Is there a bond in the 5gδ state of an electron and the charges 1 and 0.5?

An electron in ℝ³ has H = −½Δ − 1/r_A − 0.5/r_B in atomic units, with A and B fixed R apart. In ξ = (r_A+r_B)/R and η = (r_B−r_A)/R, the level that becomes 5g in the united atom, 5gδ, has axial angular momentum m = 2, no node in ξ and 2 nodes in η. With its energy E(R), does W = E + 0.5/R have a well, or dip under its limit at infinite R?

Bounds are rounded outwards (lower ones down, upper ones up), with the well's depth rounded down and distances after "good to" up. The percentage comes from the printed numbers.

3dδ, 4fδ and 5gδ never cross, so at large R they end at −1/18 (n = 3 on A), −1/32 (n = 4 on A) and −1/50 (n = 5 on A), 5gδ with parabolic numbers n₁ = 0, n₂ = 2. There W ≈ −1/50 − 15/(2R²) (uncertified), which attracts at long range through the n = 5 state's dipole in the field of charge 0.5.

With E = −2p²/R², 2r_Ar_B(H−E) is the sum of X = −∂(ξ²−1)∂ + 4/(ξ²−1) + p²(ξ²−1) − 1.5Rξ on ξ > 1 and Y = −∂(1−η²)∂ + 4/(1−η²) + p²(1−η²) − 0.5Rη on |η| < 1. X's lowest eigenvalue α and Y's third β grow with p and cancel at the level, so 5gδ lies above a trial energy exactly when α + β > 0 there. On Laguerre and Legendre series, X and Y are diagonal plus a sum of squares. Dropping the squares beyond a cut gives exact floors under α and β, and zeroing the coefficients beyond it gives ceilings.
An uncertified scan of the curve suggests three distances, and their energies the trial value W = −0.0263, where p² = 0.25R + 0.01315R²:
R = 30, p² ≈ 19.335: α ≥ −32.6 and β ≥ 32.7, so α + β ≥ 0.1.
R = 35, p² ≈ 24.859: α ≤ −36.97 and β ≤ 36.81, so α + β ≤ −0.16.
R = 40, p² ≈ 31.040: α ≥ −41.3 and β ≥ 41.5, so α + β ≥ 0.2.
So W is under −0.0263 at 35 but above it at 30 and 40, and has a minimum between. Shorter cuts at N Laguerre and L Legendre terms show how many that takes:
N | L | W(30) ≥ | W(35) ≤ | W(40) ≥ | well? | time
2 | 4 | −0.03756 | −0.02449 | −0.05031 | undecided | 5 ms
2 | 6 | −0.02810 | −0.02621 | −0.02798 | undecided | 5 ms
3 | 8 | −0.02612 | −0.02645 | −0.02624 | yes | 4 ms
3 | 10 | −0.02609 | −0.02645 | −0.02611 | yes | 5 ms

Closer triples narrow it. W(35) is at least 1.9×10⁻⁶ under W(34) and 2.6×10⁻⁵ under W(36). W(34.6) is at least 3.6×10⁻⁷ under W(34.4) and 8.3×10⁻⁷ under W(34.8). W(34.56) is at least 6.0×10⁻⁹ under W(34.54) and 6.0×10⁻⁹ under W(34.58). So a minimum lies within 0.02 of 34.56, where W ≤ −0.02646.

Here are more enclosures along 5gδ. The kinetic energy T, and W's slope, which the virial theorem gives as −(W+T)/R from unrounded values, are uncertified.
R | E | W + 1/50 | T | slope
21 | [−0.04543, −0.04542] | [−0.00163, −0.00161] | 0.0413 | −0.00094
28 | [−0.04348, −0.04347] | [−0.00563, −0.00561] | 0.0338 | −0.00029
35 | [−0.04075, −0.04074] | [−0.00647, −0.00645] | 0.0260 | 1×10⁻⁵
43 | [−0.03734, −0.03733] | [−0.00572, −0.00570] | 0.0193 | 0.00015
55 | [−0.03281, −0.03280] | [−0.00372, −0.00370] | 0.0148 | 0.00016
86 | [−0.02688, −0.02687] | [−0.00107, −0.00105] | 0.0187 | 2.7×10⁻⁵
120 | [−0.02470, −0.02469] | [−0.00054, −0.00052] | 0.0194 | 9.0×10⁻⁶

To cover the gaps between these points, note that the product RE falls as R grows, with slope −T. So a floor under E at R keeps W ≥ −0.032 inwards as far as (RE + 0.5)/(−0.032):
E(120) ≥ −0.0247 gives RW ≥ −2.464, good to 77.
E(77) ≥ −0.0279 gives RW ≥ −1.6483, good to 52.
E(52) ≥ −0.0339 gives RW ≥ −1.2628, good to 40.
E(40) ≥ −0.0387 gives RW ≥ −1.048, good to 32.8.
E(32.8) ≥ −0.0417 gives RW ≥ −0.86776, good to 27.2.
E(27.2) ≥ −0.0438 gives RW ≥ −0.69136, good to 21.7.
E(21.7) ≥ −0.0453 gives RW ≥ −0.48301, good to 15.1.
E(15.1) ≥ −0.0461 gives RW ≥ −0.19611, good to 6.2.
E(6.2) ≥ −0.0454 gives RW ≥ 0.21852, good to 0.
That is 9 steps. W ≥ −0.0275 takes 21 steps (0.1 s). W ≥ −0.0266 takes 56 steps (0.3 s).

So the least W for R ≤ 120 is in [−0.0266, −0.02646], a gap of 2.2% of the depth 0.00646 that comes next. 5gδ is bound by at least 0.00646 hartree (0.17 eV) against −1/50. Multiplying both charges by t, at R/t, multiplies E by t² and the repulsion by t³, so it stays bound for t < 1 + 0.00646×34.56/0.5, which is at least 1.44.